Making a bootstrap see the offset charge of a loop of three Josephson junctions

Superconducting islands 1 and 2 and the ground, 0, are joined by the junctions 1–0, 1–2 and 2–0 (area 0.5). A junction of the default area, 1, has capacitance C and Josephson energy 1, in units of e²/2C. H = 4(n − g)ᵀc⁻¹(n − g) + V, where c is the capacitance matrix in units of C, nⱼ = −i ∂/∂φⱼ counts Cooper pairs, with no cut-off, the offset charges are g = (0.4, 0), and
  V = −cos φ₁ − 0.5 cos φ₂ − cos(φ₁ − φ₂).
Bound the ground energy E₀.

Bounds, including those on the charging energy, ε and the shift, are rounded outwards (lower ones down, upper ones up). Gaps and percentages come from the printed numbers.

Here c = [2, −1; −1, 1.5], so the charging energy at g = 0 is 3n₁² + 4n₁n₂ + 4n₂². With the offsets it is 3n₁² + 4n₁n₂ + 4n₂² − 2.4n₁ − 1.6n₂ + 0.48. With uⱼ = exp(iφⱼ), n − g has the same commutators as n, so squares alone can't prove more than the ground energy at g = 0. But charges are integers, which makes each of these products P nonnegative:
  n₁(n₁ − 1), n₂(n₂ − 1), (n₁ + n₂)(n₁ + n₂ − 1), (n₁ − n₂)(n₁ − n₂ − 1)

Subtracting
  0.1n₁(n₁ − 1) + 1.4(n₁ + n₂)(n₁ + n₂ − 1)
leaves the charging energy 1.5n₁² + 1.2n₁n₂ + 2.6n₂² − 0.9n₁ − 0.2n₂ + 0.48, which is at least 0.3422 for all real n. Its offset can only raise the energy, so E₀ ≥ 0.3422 + min ε, where ε is the local energy of any exp F under 1.5n₁² + 1.2n₁n₂ + 2.6n₂² + V. Take
  F = 0.45 cos φ₁ + 0.18 cos φ₂ + 0.25 cos(φ₁ − φ₂)
  ∂₁F = −0.45 sin φ₁ − 0.25 sin(φ₁ − φ₂)
  ∂₂F = −0.18 sin φ₂ + 0.25 sin(φ₁ − φ₂)
  ε = −0.28462 − 0.415 cos φ₁ − 0.13325 cos φ₂ + 0.151875 cos 2φ₁ + 0.0486 cos(φ₁ + φ₂) − 0.3236 cos(φ₁ − φ₂) + 0.04212 cos 2φ₂ + 0.10125 cos(2φ₁ − φ₂) + 0.09 cos(φ₁ − 2φ₂) + 0.090625 cos(2φ₁ − 2φ₂)
A sum of squares proves ε ≥ −0.87, so E₀ ≥ −0.5278. On the charge states (−1, 1), (0, 0), (0, 1), (1, −1), (1, 0),
  H = [4.28, −0.5, −0.5, 0, 0; −0.5, 0.48, −0.25, −0.5, −0.5; −0.5, −0.25, 2.88, 0, −0.5; 0, −0.5, 0, 2.68, −0.25; 0, −0.5, −0.5, −0.25, 1.08],
and the vector (0.14, 1, 0.21, 0.24, 0.59) gives E₀ ≤ −0.053.

Level L imposes ⟨O†O⟩ ≥ 0 on products of up to L of V's exponentials, or up to L − 1 and one charge, and ⟨O†PO⟩ ≥ 0 on products of up to L − 1. The duals are checked exactly. The gap is the distance to the best upper bound, relative to the shift E₀(g) − E₀(0) ≈ 0.262.

L | free moments | lower bound without P | with P | gap | seconds
1 | 20 | −0.68 | −0.521 | 1.4 | 0.03
2 | 98 | −0.4213 | −0.1625 | 0.059 | 0.4
3 | 248 | −0.40912 | −0.14744 | 0.0015 | 10

A trial state with all |nⱼ| ≤ 15 gives E₀ ≤ −0.14704. At g = 0, the last bound without P and a similar trial state put E₀(0) in [−0.40912, −0.40872], so the shift lies in [0.26128, 0.26208]. At level 2 the heaviest term with P is about 1.4 O†PO, with P = (n₁ + n₂)(n₁ + n₂ − 1) and O ≈ 1 − 0.1u₁ − 0.1u₁⁻¹ − 0.1u₁u₂⁻¹ + 0.1u₁⁻¹u₂, rounded to tenths and without any smaller terms.

kept at level 2 (selected cases) | lower bound | part of the full gain
no P | −0.4213 | 0%
only ⟨P⟩ ≥ 0 | −0.2792 | 54.9%
only single islands' P | −0.2600 | 62.3%
only P = n₁(n₁ − 1) | −0.2615 | 61.7%
only P = n₂(n₂ − 1) | −0.4213 | 0%
only P = (n₁ + n₂)(n₁ + n₂ − 1) | −0.1789 | 93.7%
everything | −0.1625 | 100%

The last optimum without P has ⟨n⟩ = g, and its least ⟨P⟩ is ⟨(n₁ + n₂)(n₁ + n₂ − 1)⟩ = −0.16, which no integer charge allows.

As the first offset varies:

g₁ | E₀, from level 2 and a trial state
0 | [−0.422, −0.408]
0.1 | [−0.404, −0.387]
0.2 | [−0.347, −0.326]
0.3 | [−0.258, −0.237]